Ground-state bootstrap of a ring of double wells

On the whole of ℝ⁴, with ħ = 1, H = ½(p_x² + p_y² + p_z² + p_w²) + V and
  V = −(x² + y² + z² + w²) + 0.25(x⁴ + y⁴ + z⁴ + w⁴) + 0.25[(x² − w²)² + (x² − y²)² + (y² − z²)² + (z² − w²)²].
Bound the ground energy E₀ on both sides.

Bounds, including derived ones, are rounded outwards (lower ones down, upper ones up). Widths, growth factors and percentages come from the printed numbers, and keep two significant digits.

Expanded, V = 0.75x⁴ − 0.5x²y² − 0.5x²w² + 0.75y⁴ − 0.5y²z² + 0.75z⁴ − 0.5z²w² + 0.75w⁴ − x² − y² − z² − w². The ground state is invariant under w → −w, z → −z, y → −y, x → −x, (y, w) → (w, y), (x, z) → (z, x) and (x, y, z, w) → (y, x, w, z). The partial derivatives of V are
  V_x = 3x³ − xy² − xw² − 2x
  V_y = −x²y + 3y³ − yz² − 2y
  V_z = −y²z + 3z³ − zw² − 2z
  V_w = −x²w − z²w + 3w³ − 2w
Stationarity, ⟨[H, O]⟩ = 0, gives
  O = xp_x: ⟨p_x²⟩ = 3⟨x⁴⟩ − ⟨x²y²⟩ − ⟨x²w²⟩ − 2⟨x²⟩
So E₀ = ⟨ε⟩, with ε = 2.25x⁴ − 1.5x²y² − 1.5x²w² + 2.25y⁴ − 1.5y²z² + 2.25z⁴ − 1.5z²w² + 2.25w⁴ − 2x² − 2y² − 2z² − 2w².

Every state has ⟨O†O⟩ ≥ 0, and the ground state also has ⟨O†[H, O]⟩ ≥ 0, as O cannot lower its energy. For O = ∂_x + W, with a polynomial W, these are ⟨P⟩ ≥ 0 and ⟨N⟩ ≥ 0, where
  P = xV_x + W² − W_x, N = ½V_xx − 2WV_x + 0.5|∇W|², and likewise in the other variables.

From below:
  O = ∂_x + 0.2x: P₁ = 3x⁴ − x²y² − x²w² − 1.96x² − 0.2
  O = ∂_y + 0.2y: P₂ = −x²y² + 3y⁴ − y²z² − 1.96y² − 0.2
  O = ∂_z + 0.2z: P₃ = −y²z² + 3z⁴ − z²w² − 1.96z² − 0.2
  O = ∂_w + 0.2w: P₄ = −x²w² − z²w² + 3w⁴ − 1.96w² − 0.2
  ε − 0.5P₁ − 0.5P₂ − 0.5P₃ − 0.5P₄ = 0.75x⁴ − 0.5x²y² − 0.5x²w² + 0.75y⁴ − 0.5y²z² + 0.75z⁴ − 0.5z²w² + 0.75w⁴ − 1.02x² − 1.02y² − 1.02z² − 1.02w² + 0.4
This equals −3.9 + vᵀGv, where the positive pivots of G's Gaussian elimination show that it is a sum of squares:
  v = (w², z², y², x², 1), G = [0.75, −0.25, 0, −0.25, −0.51; −0.25, 0.75, −0.25, 0, −0.51; 0, −0.25, 0.75, −0.25, −0.51; −0.25, 0, −0.25, 0.75, −0.51; −0.51, −0.51, −0.51, −0.51, 4.3], pivots ≈ 0.75, 0.67, 0.66, 0.54, 0.14
Hence E₀ ≥ −3.9.

From above:
  O = ∂_x + 2.6x: N₅ = −15.6x⁴ + 5.2x²y² + 5.2x²w² + 14.9x² − 0.5y² − 0.5w² + 2.38
  O = ∂_y + 2.6y: N₆ = 5.2x²y² − 15.6y⁴ + 5.2y²z² − 0.5x² + 14.9y² − 0.5z² + 2.38
  O = ∂_z + 2.6z: N₇ = 5.2y²z² − 15.6z⁴ + 5.2z²w² − 0.5y² + 14.9z² − 0.5w² + 2.38
  O = ∂_w + 2.6w: N₈ = 5.2x²w² + 5.2z²w² − 15.6w⁴ − 0.5x² − 0.5z² + 14.9w² + 2.38
  −ε − 0.145N₅ − 0.145N₆ − 0.145N₇ − 0.145N₈ = 0.012x⁴ − 0.008x²y² − 0.008x²w² + 0.012y⁴ − 0.008y²z² + 0.012z⁴ − 0.008z²w² + 0.012w⁴ − 0.0155x² − 0.0155y² − 0.0155z² − 0.0155w² − 1.3804
This equals −1.5 + vᵀGv:
  v = (w², z², y², x², 1), G = [0.012, −0.004, 0, −0.004, −0.00775; −0.004, 0.012, −0.004, 0, −0.00775; 0, −0.004, 0.012, −0.004, −0.00775; −0.004, 0, −0.004, 0.012, −0.00775; −0.00775, −0.00775, −0.00775, −0.00775, 0.1196], pivots ≈ 0.012, 0.011, 0.011, 0.0086, 0.060
Hence E₀ ≤ 1.5.

Give weight 1 to x, y, z and w and weight 2 to each momentum. Both conditions, for all O up to a total weight, and stationarity, for products of two such O, form a semidefinite program in the moments. Its least and greatest ⟨H⟩ bound E₀, and its duals are checked exactly. The width between the bounds is relative to the zero-point energy, E₀ − min V ≈ 4.32.

constraints | free moments | lower | upper | width | seconds
⟨V⟩ with position moments only | 4 | −4.0001 | none | — | 0.04
weight 2, without ⟨O†[H, O]⟩ ≥ 0 | 4 | −3.76 | none | — | 0.1
weight 2 (19 operators) | 4 | −3.76 | 1.40 | 1.2 | 0.1
weight 3 (55 operators) | 10 | 0.16 | 1.35 | 0.28 | 0.5
weight 4 (140 operators) | 22 | 0.3112 | 0.83 | 0.12 | 1
weight 5 (316 operators) | 43 | 0.31868 | 0.341 | 0.0052 | 4
weight 6 (660 operators) | 80 | 0.319465 | 0.31994 | 1.1×10⁻⁴ | 16

Trial states give E₀ ≤ 0.373 (Hartree product) and E₀ ≤ 0.319505 (26 oscillator states a variable). The bootstrap's upper bound passes the first at weight 5.

With constraints left out at weight 5, each bound's distance from the opposite end of the best interval, [0.319465, 0.319505], grows by the factor in brackets:

restriction | lower | upper
momenta appear in no product | 0.13 (×230) | 1.40 (×50)
no product of two momenta | 0.3129 (×8.0) | 0.91 (×27)
no O above weight 2 mixes three variables | 0.3181 (×1.7) | 0.363 (×2.0)
⟨O†O⟩ only without momenta | 0.230 (×110) | 0.725 (×19)
⟨O†[H, O]⟩ ≥ 0 only to weight 4, stationarity kept | 0.3112 (×10) | 0.83 (×24)

The same constraints bound other means. The further columns are uncertified.

mean of | certified at weight 5 | a loose optimum at weight 2, without ⟨O†[H, O]⟩ ≥ 0 | Hartree product state
x² | [0.664, 0.676] | 2.059 | 0.63
x²y² | [0.503, 0.530] | 4.24 | 0.40
y²w² | [0.460, 0.489] | 4.24 | 0.40
x⁴ | [0.961, 0.992] | 4.239 | 0.86
p_x² | [0.550, 0.564] | 0.12 | 0.54

The loose optimum has ⟨x⁴⟩/⟨x²⟩² = 1.00, as if |x| took a single value, while the true ratio is in [2.10, 2.25]. A Gaussian with variances 0.46, 0.46, 0.46 and 0.46 gives E₀ ≤ 0.729, above the best upper bound by 9.5% of the zero-point energy. The harmonic approximation min V + ½Σω, with min V ≈ −4 and ω ≈ 2, 3.46, 3.46, 4.47, gives 2.695, which is provably too high.